Two qubits with XY exchange, and two modes with transverse coupling

With Pauli matrices X, Y, Z and untruncated oscillators a and b, in units of a's quantum,
H = 0.5(Z₁ + Z₂) + 0.5(X₁X₂ + Y₁Y₂) + a†a + 1.5b†b + (0.4X₁ + 0.2X₂)(a + a†) + 0.3X₂(b + b†).
Bound the ground energy E from below, by sums of squares and by constraints on the ground state's moments.

Bounds are rounded outwards (lower ones down, upper ones up). Gaps and percentages come from the printed numbers, unless stated otherwise.

H is real and commutes with Z₁Z₂(−1)^(a†a + b†b). A Ritz state with up to 6 quanta gives E ≤ −1.12708469, which is S ≈ 0.127 below the uncoupled level at −1.000. Dropping the squares A†A with A = 0.4X₁ + 0.2X₂ + a and 1.5A†A with A = 0.2X₂ + b leaves −0.26 + 0.5(Z₁ + Z₂) + 0.34X₁X₂ + 0.5Y₁Y₂, so E ≥ −1.2728, a gap of 1.1 S.

Any other squares A†A may be dropped too, if what remains acts on the qubits alone. Letting A combine a, a†, b, b† and qubit operators of the same symmetry gives −1.1321, closing 97% of that gap. Further terms in A, the best pair first, with the runners-up in brackets:
Z₁a and Z₁a†: −1.12806, 99% closed (in their place, the pair with Z₁Z₂a would reach about −1.12847 and that with Z₂b −1.12996).
Z₂b and Z₂b†: −1.12747, 99.7% closed (in their place, the pair with Z₁Z₂b would reach about −1.12771 and that with Y₁Y₂a −1.12779).

Pruned and rounded, such a certificate is H = R + Σ Qᵢⱼvᵢ†vⱼ, with Q positive semidefinite and given by its lower triangle:
v = (X₁, iY₁, X₂, iY₂, a, a†, b, Z₂b, Z₂b†),
Q = [0.314; −0.25, 0.239; 0.25, −0.236, 0.238; −0.25, 0.25, −0.25, 0.295; 0.307, −0.096, 0.105, −0.098, 0.958; 0.093, −0.096, 0.095, −0.098, 0, 0.042; 0, 0, 0, 0, 0, 0, 0.001; 0.043, 0.043, −0.043, 0.256, 0.018, 0.004, 0, 1.49; −0.043, 0.043, −0.043, 0.044, −0.004, −0.018, 0, 0, 0.009].
Expanding reproduces H's terms with oscillators, for example:
X₁a: 0.307 + 0.093 = 0.4
X₂a: 0.105 + 0.095 = 0.2
X₂b: 0.256 + 0.044 = 0.3
a†a: 0.958 + 0.042 = 1
b†b: 0.001 + 1.49 + 0.009 = 1.5
iY₁a: 0.096 − 0.096 = 0
iY₂a: 0.098 − 0.098 = 0
iY₂b: 0.043 − 0.043 = 0
X₁Z₂b: 0.043 − 0.043 = 0
iY₁Z₂b: −0.043 + 0.043 = 0
What remains is R = −1.137, so E ≥ −1.137. This short version closes 93% of the first gap.

Allowing every A that is linear in the oscillators is the same as minimizing ⟨H⟩ over moments of degree 2 with all ⟨A†A⟩ ≥ 0, and gives −1.127144. An eigenstate also has ⟨[H, O]⟩ = 0, which that optimum violates. Of the most violated cases, these four gain most, with shares from unrounded bounds:
[H, X₁X₂a²] = −0.4X₁a − 0.8X₂a − 2X₁X₂a² + i(X₁Y₂a² + Y₁X₂a²) has the mean 0.0036. Imposed alone, it closes 2.6% of what is left.
[H, X₁X₂ab] = −0.3X₁a − 0.2X₁b − 0.4X₂b − 2.5X₁X₂ab + i(X₁Y₂ab + Y₁X₂ab) has the mean −0.0017. Imposed alone, it closes 1.1% of what is left.
[H, X₁a] = −0.4 − 0.2X₁X₂ − X₁a + iY₁a − iZ₁Y₂a has the mean 7.0e-4. Imposed alone, it closes under 1% of what is left.
[H, X₁X₂b²] = −0.6X₁b − 3X₁X₂b² + i(X₁Y₂b² + Y₁X₂b²) has the mean 0.0014. Imposed alone, it closes under 1% of what is left.
A ground state has ⟨O†[H, O]⟩ ≥ 0 as well, since O cannot lower its energy. The cases that limit the fourth moments are
O = a²: ⟨0.8X₁a†²a + 0.4X₂a†²a + 2a†²a²⟩ ≤ 0.
O = ab: ⟨0.3X₂a†b†a + 0.4X₁a†b†b + 0.2X₂a†b†b + 2.5a†b†ab⟩ ≤ 0.
O = b²: ⟨0.6X₂b†²b + 3b†²b²⟩ ≤ 0.

In the table O runs over the products whose commutator fits the degree, and ⟨Oᵢ†[H, Oⱼ]⟩ is a positive matrix.
constraints | moments | lower bound | gap/S | time
degree 2: squares | 65 | −1.127144 | 4.7e-4 | 20 ms
and [H, O] | 65 | −1.127103 | 1.4e-4 | 20 ms
and O†[H, O] | 65 | −1.127102 | 1.4e-4 | 60 ms
degree 4: squares alone | 291 | −1.127144 | 4.7e-4 | 0.3 s
and O†[H, O] for O = a², ab, b² | 291 | −1.12708488 | 1.5e-6 | 0.3 s
and [H, O] | 291 | −1.12708475 | 4.7e-7 | 0.3 s
and O†[H, O] | 291 | −1.12708471 | 1.6e-7 | 2 s
Squares of degree 4 alone gain nothing, as their quartic terms cannot cancel. The solver's residuals are bounded with the ground state's ‖aᵏψ‖ ≤ 0.6ᵏ and ‖bᵏψ‖ ≤ 0.2ᵏ, which follow from taking those powers for O. Maximizing ⟨H⟩ under the last row's constraints gives E ≤ −1.1270846 with no trial state.

With ⟨H⟩ held below the Ritz bound, the sixth row encloses these moments of the equal mixture of ground states:
moment | first row's optimum (uncertified) | proved
⟨Z₁⟩ | −0.914 | [−0.9143, −0.9142]
⟨Z₂⟩ | −0.960 | [−0.9604, −0.9603]
⟨X₁X₂⟩ | 0.023 | [0.0229, 0.0230]
⟨Y₁Y₂⟩ | −0.038 | [−0.0377, −0.0376]
⟨X₁a⟩ | −0.214 | [−0.2139, −0.2138]
⟨X₂a⟩ | −0.023 | [−0.0233, −0.0232]
⟨X₂b⟩ | −0.140 | [−0.1401, −0.1400]
⟨a²⟩ | 0.090 | [0.0901, 0.0902]
⟨a†a⟩ | 0.049 | [0.0486, 0.0487]